Which excitation classes a density-matrix bound needs: the fulminate ion (CNO⁻) with C–N at 1.4 Å, (10e, 9o)

The model geometry is linear, with these bond lengths in Å: C–N 1.19; N–O 1.24. From there C–N is set to 1.4 Å, the pieces moving rigidly. H is the Coulomb Hamiltonian of 10 electrons in the 9 natural orbitals of a ¹A₁ CASSCF/cc-pVDZ solution, with 6 inner orbitals (4 a₁, 1 b₁, 1 b₂) kept full. This finite model is defined by its integrals in double precision, and its lower bounds say nothing about the continuum.

Orbitals (C2v labels; main atomic weights):
1 (a₁): σ(C–N); C 2s 80%, N 2s 10%
2 (a₁): σ(N–O); O 2p 47%, N 2s 29%
3 (a₁): σ(C–N); C 2p 43%, N 2p 30%
4 (b₁), 5 (b₂): π(C–N); N 2p 52%, C 2p 44%
6 (b₁), 7 (b₂): π*(C–N); C 2p 54%, N 2p 38%
8 (a₁): σ*(C–N, N–O); C 2p 43%, N 2s 34%
9 (a₁): σ*(C–N, N–O); N 2p 41%, O 2p 29%

The determinant Φ with occupations |222220000⟩ lies at −167.0032 hartree. E is H's lowest singlet eigenvalue, in millihartree (mEh) from there, and −E will be called the correlation energy. If operators are sorted by whether each index is filled or empty in Φ, which classes tighten the lower bound?

Energy bounds are rounded outwards (lower ones down, upper ones up). The gaps and percentages that follow come from the printed numbers.

⟨H⟩ is linear in the one- and two-electron density matrices (the moments), so its minimum under conditions that every state obeys is a lower bound, here certified in interval arithmetic. The minimizing moments are called the optimum. With annihilators a, occupations n = a†a and their total N, ⟨B†B⟩ ≥ 0 for any linear combination B of monomials aa (D), a†a† (Q) or a†a (G). For aaa (T1) or a†aa (T2), the three-electron terms cancel in ⟨B†B + BB†⟩ ≥ 0. The moments are spin-invariant, and obey the sum rules ⟨X(N − 10)⟩ = ⟨XS_z⟩ = 0 for X = 1 or a†a.

Full CI (1,436 ¹A₁ functions) gives a state Ψ with the leading weights |222220000⟩ 0.882, |222111100⟩ 0.025, |222022000⟩ 0.022, |222200200⟩ 0.022, |221121010⟩ 0.0079, |221210110⟩ 0.0079 and occupations 1.991, 1.979, 1.965, 1.907, 1.907, 0.098, 0.098, 0.037, 0.019. Ψ proves E ≤ −185.930 and is numerically exact, so a lower bound's gap to that is its own slack. DQG gives E ≥ −212.1 in 0.5 s, a gap of 26.17 mEh, or 14% of the correlation energy.

Write o for an annihilator on the filled orbitals 1, 2, 3, 4 and 5, and v for one on the empty 6, 7, 8 and 9. The column Φ has ⟨B†B⟩, or ⟨B†B + BB†⟩, in Φ for a monomial B on distinct spin orbitals. Moments are uncertified. Barring one class of monomials from the B of DQG gives:
class | monomials | Φ | E ≥ without it | factor on the gap
oo (D) | C(10,2) = 45 | 1 | −216.8 | ×1.18
ov (D) | 10×8 = 80 | 0 | −212.9 | ×1.03
vv (D) | C(8,2) = 28 | 0 | −216.9 | ×1.18
o†o† (Q) | C(10,2) = 45 | 0 | −232.8 | ×1.79
o†v† (Q) | 10×8 = 80 | 0 | −221.1 | ×1.34
v†v† (Q) | C(8,2) = 28 | 1 | −229.7 | ×1.67
o†o (G) | 10×10 = 100 | 0 | −389 | ×7.76
o†v (G) | 10×8 = 80 | 0 | −1275 | ×41.6
v†o (G) | 8×10 = 80 | 1 | −1155 | ×37.0
v†v (G) | 8×8 = 64 | 0 | −298.5 | ×4.30

Without vv, the optimum violates D, for example on orbitals 4 [π(C–N)] and 6, 7 [π*(C–N)]. Take B₁ = a₄↓a₄↑, B₂ = a₆↓a₆↑ and B₃ = a₇↓a₇↑.
rounded mean of | Ψ | optimum
B₁†B₁ = n₄↑n₄↓ | 0.934 | 0.929
B₂†B₂ = n₆↑n₆↓ | 0.030 | 0.029
B₃†B₃ = n₇↑n₇↓ | 0.030 | 0.029
B₁†B₂ = a†₄↑a†₄↓a₆↓a₆↑ | −0.154 | −0.165
B₁†B₃ = a†₄↑a†₄↓a₇↓a₇↑ | −0.014 | −0.013
B₂†B₃ = a†₆↑a†₆↓a₇↓a₇↑ | 0.007 | −0.019
For B = B₁ + 4B₂ + 2B₃, the last column gives ⟨B†B⟩ = 0.929 + 16×0.029 + 4×0.029 − 8×0.165 − 4×0.013 − 16×0.019 = −0.167, against 0.358 in Ψ.

Without o†o†, the optimum violates Q, for example on orbitals 4 [π(C–N)] and 6 [π*(C–N)]. Take B₁ = a†₆↑a†₆↓ and B₂ = a†₄↑a†₄↓.
rounded mean of | Ψ | optimum
B₁†B₁ = (1−n₆↑)(1−n₆↓) = 1 − n₆↑ − n₆↓ + n₆↑n₆↓ | 0.932 | 0.918
B₂†B₂ = (1−n₄↑)(1−n₄↓) = 1 − n₄↑ − n₄↓ + n₄↑n₄↓ | 0.027 | 0.019
B₁†B₂ = a₆↓a₆↑a†₄↑a†₄↓ = a†₄↑a†₄↓a₆↓a₆↑ | −0.154 | −0.179
In the last column the cross term's size exceeds the Cauchy–Schwarz limit √(0.918×0.019) = 0.132. For B = B₁ + 4B₂, ⟨B†B⟩ = 0.918 + 16×0.019 − 8×0.179 = −0.210, against 0.132 in Ψ.

Without o†v, the optimum violates G, for example on orbitals 4, 5 [π(C–N)] and 6, 7 [π*(C–N)]. Take B₁ = a†₇↑a₅↑, B₂ = a†₄↑a₆↑ and B₃ = a†₄↓a₆↓.
rounded mean of | Ψ | optimum
B₁†B₁ = n₅↑(1−n₇↑) = n₅↑ − n₅↑n₇↑ | 0.947 | 0.772
B₂†B₂ = (1−n₄↑)n₆↑ = n₆↑ − n₄↑n₆↑ | 0.043 | 0.211
B₃†B₃ = (1−n₄↓)n₆↓ = n₆↓ − n₄↓n₆↓ | 0.043 | 0.211
B₁†B₂ = a†₅↑a₇↑a†₄↑a₆↑ = a†₄↑a†₅↑a₇↑a₆↑ | −0.050 | −0.405
B₁†B₃ = a†₅↑a₇↑a†₄↓a₆↓ = a†₄↓a†₅↑a₇↑a₆↓ | −0.095 | −0.404
B₂†B₃ = a†₆↑a₄↑a†₄↓a₆↓ = −a†₄↓a†₆↑a₆↓a₄↑ | 0.013 | −0.002
For B = B₁ + B₂ + B₃, the last column gives ⟨B†B⟩ = 0.772 + 0.211 + 0.211 − 2×0.405 − 2×0.404 − 2×0.002 = −0.428, against 0.769 in Ψ.

Now add one three-index class to DQG. An eigenvalue is the least value of a condition's mean square over B with coefficients of norm 1, here at the DQG optimum (– if above −10⁻⁵).
class | monomials | Φ | eigenvalue | E ≥ | gap closed
ooo (T1) | C(10,3) = 120 | 1 | – | −212.1 | 0%
oov (T1) | C(10,2)×8 = 360 | 0 | −0.0070 | −208.2 | 15%
ovv (T1) | 10×C(8,2) = 280 | 0 | −0.0050 | −208.8 | 13%
vvv (T1) | C(8,3) = 56 | 1 | – | −212.1 | 0%
o†oo (T2) | 10×C(10,2) = 450 | 0 | −0.0032 | −211.6 | 1.9%
o†ov (T2) | 10×10×8 = 800 | 0 | −0.0080 | −205.79 | 24%
o†vv (T2) | 10×C(8,2) = 280 | 1 | – | −212.1 | 0%
v†oo (T2) | 8×C(10,2) = 360 | 1 | – | −212.1 | 0%
v†ov (T2) | 8×10×8 = 640 | 0 | −0.0082 | −208.7 | 13%
v†vv (T2) | 8×C(8,2) = 224 | 0 | −0.0026 | −212.0 | 0.4%

Within o†ov, the DQG optimum violates T2, for example on orbitals 2 [σ(N–O)], 3 [σ(C–N)] and 9 [σ*(C–N, N–O)]. Take B₁ = a†₃↓a₉↓a₂↑ and B₂ = a†₂↓a₉↓a₂↑ (braces are anticommutators).
rounded mean of | Ψ | DQG
{B₁†, B₁} = n₂↑(1−n₃↓)n₉↓ + (1−n₂↑)n₃↓(1−n₉↓) = n₃↓ − n₂↑n₃↓ + n₂↑n₉↓ − n₃↓n₉↓ | 0.0068 | 0.0056
{B₂†, B₂} = n₂↑(1−n₂↓)n₉↓ + (1−n₂↑)n₂↓(1−n₉↓) | 0.0044 | 0.0007
{B₁†, B₂} = −[n₂↑n₉↓ − (1−n₂↑)(1−n₉↓)]a†₂↓a₃↓ = (1 − n₂↑ − n₉↓)a†₂↓a₃↓ | −0.0017 | −0.0040
In the last column the cross term's size exceeds the Cauchy–Schwarz limit √(0.0056×0.0007) = 0.0020. For B = B₁ + 2B₂, ⟨B†B + BB†⟩ = 0.0056 + 4×0.0007 − 4×0.0040 = −0.0076, against 0.0176 in Ψ. Alone, this 2×2 block gains next to nothing.

Two classes in the same B also bring their cross terms. The best six of the 21 pairs within T1 or T2:
pair | their separate shares | E ≥ | gap closed
o†oo with v†ov | 1.9% and 13% | −201.22 | 42%
o†ov with v†vv | 24% and 0.4% | −201.40 | 41%
o†ov with v†oo | 24% and 0% | −201.71 | 40%
o†ov with v†ov | 24% and 13% | −203.16 | 34%
oov with ovv | 15% and 13% | −203.20 | 34%
ooo with ovv | 0% and 13% | −203.47 | 33%

Across o†oo and v†ov, the DQG optimum violates T2, for example on orbitals 4, 5 [π(C–N)] and 6, 7 [π*(C–N)]. Take B₁ = a†₄↓a₅↓a₅↑ and B₂ = a†₆↓a₇↑a₅↓.
rounded mean of | Ψ | DQG
{B₁†, B₁} = (1−n₄↓)n₅↑n₅↓ + n₄↓(1−n₅↑)(1−n₅↓) = n₄↓ − n₄↓n₅↑ − n₄↓n₅↓ + n₅↑n₅↓ | 0.0535 | 0.0606
{B₂†, B₂} = n₅↓(1−n₆↓)n₇↑ + (1−n₅↓)n₆↓(1−n₇↑) | 0.0130 | 0.0054
{B₁†, B₂} = −[n₅↓ + (1−n₅↓)]a†₅↑a†₆↓a₇↑a₄↓ = −a†₅↑a†₆↓a₇↑a₄↓ | 0.0185 | 0.0212
In the last column the cross term's size exceeds the Cauchy–Schwarz limit √(0.0606×0.0054) = 0.0181. For B = B₁ − 3B₂, ⟨B†B + BB†⟩ = 0.0606 + 9×0.0054 − 6×0.0212 = −0.0180, against 0.0595 in Ψ. Alone, this 2×2 block gains next to nothing.

Across o†ov and v†vv, the DQG optimum violates T2, for example on orbitals 4, 5 [π(C–N)], 6, 7 [π*(C–N)] and 8 [σ*(C–N, N–O)]. Take B₁ = a†₅↓a₇↑a₄↑, B₂ = a†₈↓a₈↑a₆↑ and B₃ = a†₇↓a₇↑a₆↑, with {B₁†, B₂} = 0.
rounded mean of | Ψ | DQG
{B₁†, B₁} = n₄↑(1−n₅↓)n₇↑ + (1−n₄↑)n₅↓(1−n₇↑) = n₅↓ − n₄↑n₅↓ + n₄↑n₇↑ − n₅↓n₇↑ | 0.0537 | 0.0623
{B₂†, B₂} = n₆↑n₈↑(1−n₈↓) + (1−n₆↑)(1−n₈↑)n₈↓ | 0.0101 | 0.0094
{B₃†, B₃} = n₆↑n₇↑(1−n₇↓) + (1−n₆↑)(1−n₇↑)n₇↓ | 0.0112 | 0.0070
{B₁†, B₃} = [n₇↑ + (1−n₇↑)]a†₄↑a†₇↓a₆↑a₅↓ = a†₄↑a†₇↓a₆↑a₅↓ | −0.0185 | −0.0212
{B₂†, B₃} = [n₆↑ + (1−n₆↑)]a†₇↓a†₈↑a₈↓a₇↑ = a†₇↓a†₈↑a₈↓a₇↑ | −0.0031 | −0.0046
For B = B₁ + B₂ + 3B₃, the last column gives ⟨B†B + BB†⟩ = 0.0623 + 0.0094 + 9×0.0070 − 6×0.0212 − 6×0.0046 = −0.0201, against 0.0350 in Ψ. Alone, this 3×3 block gains next to nothing.

From the best pair, classes are added according to the eigenvalue that they expose at the last optimum.
added | eigenvalue | spin-adapted operators | E ≥ | gap over −E | DQG gap closed | seconds
o†oo, v†ov | −0.011 | 415 | −201.22 | 8.2% | 42% | 1.1
o†vv | −0.0072 | 525 | −195.10 | 4.9% | 65% | 1.4
o†ov | −0.0031 | 825 | −191.46 | 3.0% | 79% | 3.0
v†oo | −0.0011 | 965 | −190.34 | 2.4% | 83% | 4.8
v†vv | −0.0016 | 1053 | −187.747 | 0.98% | 93% | 5.7
ooo, oov, ovv, vvv | not calculated | 1377 | −187.747 | 0.98% | 93% | 6.6

With 30% of the operators, o†oo and v†ov bring 45% of what all of T1 and T2 bring.